The dipole polarizability of a Coulomb tail with a modified core, in two dimensions

One particle moves in the 2D continuum with H = −½∇² + V and V = 1/(2r) − 2/(r + 1/2). The positive function ψ = (1 + 2r) exp(−r) solves Hψ = Eψ with E = −1/2, and so is the ground state. For W = r cos φ, bound α = 2⟨Wψ|(H − E)⁻¹|Wψ⟩/⟨ψ|ψ⟩ from both sides, using only averages in ψ. Bounds are rounded outwards. Widths are taken from the printed bounds; other table entries, intermediate steps and diagnostics use unrounded values.

As an exception, percentages come from the printed numbers.

The density ψ² has ⟨r⟩ = 19/11, ⟨r²⟩ = 87/22, ⟨r³⟩ = 123/11 and ⟨r⁴⟩ = 75/2. With u = rψ′/ψ, ⟨u²⟩ = 39/22, ⟨u²r⟩ = 63/11 and ⟨u²r²⟩ = 465/22, and by parts ⟨2urᵏ⟩ = −(k + 2)⟨rᵏ⟩. The angular factor Y = cos φ has mean square 1/2, and −r²∇²Y = Y.

For a trial response Fψ, the energy above E is ½⟨|∇F|²⟩, so Hylleraas's principle reads α ≥ ⟨4FW − |∇F|²⟩. With F = f(r)Y this is (1/2)⟨4fr − f′² − f²/r²⟩. The best multiple of r gives Kirkwood's α ≥ (1/2)×(87/11)²/2 = 7569/484 ≈ 15.63. Adding r² gives the matrix [2, 57/11; 57/11, 435/22] and source v = (87/11, 246/11), so f = 3267r/1024 + 151r²/512 and α ≥ (1/2)×(358521/11264) = 358521/22528 ≈ 15.914.

From above, take any flow J that carries the induced charge, −∇·(ψ²J) = 2ψ²W. Then ⟨4FW − |∇F|²⟩ = ⟨|J|² − |J − ∇F|²⟩, so α ≤ ⟨|J|²⟩ (Thomson's principle), with no need for a gap. For J = aY r̂ + br∇Y, any a(r) fixes b = 2r² + ra′ + (1 + 2u)a, and α ≤ (1/2)⟨a² + b²⟩. A purely angular flow gives α ≤ 2⟨r⁴⟩ = 75. For a = c, the bound is (1/2)[150 − 2×(261/11)c + Bc²], with B = 4×(39/22) − 2 = 56/11. At c = 261/56 it is α ≤ 24279/1232 ≈ 19.71. Two terms have B = [56/11, 138/11; 138/11, 903/22] and the source 3v, so a = 2133/832 + 177r/208 and α ≤ 293583/18304 ≈ 16.040.

With n terms on each side (powers 1, 2, 3, 4, … in f, and one lower in a):
n | ms | α ≥ | α ≤ | width/α
1 | 1 | 15.6 | 19.8 | 26%
2 | 3 | 15.91 | 16.04 | 0.81%
3 | 5 | 15.948 | 16.001 | 0.33%
4 | 10 | 15.959 | 15.984 | 0.16%
6 | 21 | 15.9654 | 15.9722 | 0.043%
8 | 37 | 15.9665 | 15.9689 | 0.015%
12 | 82 | 15.96694 | 15.96729 | 0.0022%

Before rounding, the width is exactly ⟨|J − ∇F|²⟩. The flow accounts for 91% of it at n = 1 and 56% at n = 2. Kirkwood's value, 7569/484, is 2.1% too low. Read backwards with the last row, Unsöld's α ≤ 2⟨W²⟩/Δ limits the gap Δ from E to this channel's spectrum to at most 0.2477. The continuum is 1/2 above E, so the channel holds a bound state.